9 to 137 nucleons held together by a nuclear force without exchange

N identical fermions move in the three-dimensional continuum at zero total momentum, with H = Σpᵢ²/2m + Σv(rᵢⱼ) over all pairs and v(r) = 145 exp(−(r/0.82)²) − 83 exp(−(r/1.6)²). Units are MeV and fm, with ħ²/m = 41.47. They have four spin–isospin states. Bound the bottom E of the spectrum when these hold 3 + 2 + 2 + 2, 3 + 3 + 3 + 2, 6 + 6 + 5 + 5 or 35 + 34 + 34 + 34 particles.

Bounds are rounded outwards (lower ones down, upper ones up), with each boson energy in the summary rounded up. Gaps come from the printed numbers.

Pairs. At zero total momentum H is the sum over pairs of ap² + v with a = 82.94/N (Hall–Post), so an even pair is above that operator's lowest even level, and an odd pair above its lowest odd one (0 if there is none). Even pairs outnumber odd ones by at most Σ(column − row) over the Young diagram whose columns are the spin populations.
Stars. H is also half the sum, over each choice of a central particle, of the others moving independently around it in ap² + v with a = 41.47/(N − 1) (Lévy-Leblond). They must fill its levels by Pauli's rule. Let Fₙ be the sum of the lowest n states; labels such as 1p count the levels within a partial wave. A spin state with n particles then contributes [(N − n)Fₙ + nFₙ₋₁]/2.
Upper bounds come from determinants of oscillator orbitals, the lowest being exp(−r²/2s), filled in the order x, y, z, xx, xy, xz, yy, …. With Q quanta, their internal kinetic energy is 41.47(Q + (3/2)(N − 1))/2s, and their potential energy is a sum of Talmi integrals Iₖ, the means of v in the densities r²ᵏ exp(−r²/2s).

N = 3 + 2 + 2 + 2. At a ≈ 9.216 the even and odd levels are at least −12.00 and −4.07. The diagram gives 6, so at least 15 of the 36 pairs are odd, and E ≥ 21 × (−12.00) + 15 × (−4.07) ≥ −313.1. At a ≈ 5.184 the lowest states are at or above −15.98 (1s) and −10.76 (1p ×3), so E ≥ 3 F₃ + 12 F₂ + 3 F₁ = 3 × (−37.50) + 12 × (−26.74) + 3 × (−15.98) ≥ −481.4. The determinant has Q = 5 and ⟨H⟩ = 352.495/s + (75/4)I₀ + 12I₁ + (21/4)I₂. At s = 1.16, I₀, I₁, … ≈ −16.0914, −13.0731, −7.89876, so ⟨H⟩ ≈ 303.88 − 500.06 and E ≤ −196.1.

N = 3 + 3 + 3 + 2. At a = 7.54 the even and odd levels are at least −13.47 and −6.50. The diagram gives 5, so at least 25 of the 55 pairs are odd, and E ≥ 30 × (−13.47) + 25 × (−6.50) ≥ −566.6. At a = 4.147 the lowest states are at or above −17.34 (1s) and −13.02 (1p ×3), so E ≥ 12 F₃ + 9 F₂ + F₁ = 12 × (−43.38) + 9 × (−30.36) + 1 × (−17.34) ≥ −811.2. The determinant has Q = 7 and ⟨H⟩ = 456.17/s + (51/2)I₀ + (41/2)I₁ + 9I₂. At s = 1.01, I₀, I₁, … ≈ −16.588, −14.868, −9.7078, so ⟨H⟩ ≈ 451.7 − 815.2 and E ≤ −363.5.

N = 6 + 6 + 5 + 5. At a = 3.77 the even and odd levels are at least −17.89 and −13.92. The diagram gives −19, so at least 125 of the 231 pairs are odd, and E ≥ 106 × (−17.89) + 125 × (−13.92) ≥ −3637. At a ≈ 1.975 the lowest states are at or above −21.15 (1s), −18.98 (1p ×3) and −15.01 (1d ×5), so E ≥ 16 F₆ + 23 F₅ + 5 F₄ = 16 × (−108.11) + 23 × (−93.10) + 5 × (−78.09) ≥ −4262. The determinant has Q = 24 and ⟨H⟩ = (460317/400)/s + (2343/32)I₀ + (781/8)I₁ + (437/16)I₂ + (157/8)I₃ + (423/32)I₄. At s = 0.712, I₀, I₁, … ≈ −16.413, −19.023, −14.943, −10.474, −7.0098, so ⟨H⟩ ≈ 1616.3 − 3765.2 and E ≤ −2148.

N = 35 + 34 + 34 + 34. At a ≈ 0.6054 the even and odd levels are at least −25.35 and −24.66. The diagram gives −2074, so at least 5695 of the 9316 pairs are odd, and E ≥ 3621 × (−25.35) + 5695 × (−24.66) ≥ −232232. At a ≈ 0.3049 the lowest states are at or above −26.97 (1s), −26.62 (1p ×3), −25.93 (1d ×5), −24.92 (1f ×7), −23.60 (1g ×9) and −22.00 (1h ×11), so E ≥ 51 F₃₅ + 172 F₃₄ + 51 F₃₃ = 51 × (−843.32) + 172 × (−821.32) + 51 × (−799.32) ≥ −225042. The determinant has Q = 408 and ⟨H⟩ = 12689.82/s + ⟨V⟩. At s = 0.328, ⟨H⟩ ≈ 38688.5 − 163666.3 and E ≤ −124977.

Summary. The first bound puts every pair in the even level. The gap is between the best lower bound and the upper one, relative to the size of the lower bound.
N | no Pauli rule | parity | stars | upper bound | gap
3 + 2 + 2 + 2 | −432.0 | −313.1 | −481.4 | −196.1 | 37% (parity)
3 + 3 + 3 + 2 | −740.9 | −566.6 | −811.2 | −363.5 | 36% (parity)
6 + 6 + 5 + 5 | −4133 | −3637 | −4262 | −2148 | 41% (parity)
35 + 34 + 34 + 34 | −236161 | −232232 | −225042 | −124977 | 44% (stars)
Subtracting the energy of a Gaussian state of as many bosons proves that antisymmetry costs at least −313.1 + 366.8 = 53.7 for N = 9 and −566.6 + 617.0 = 50.4 for N = 11; for the rest it proves nothing.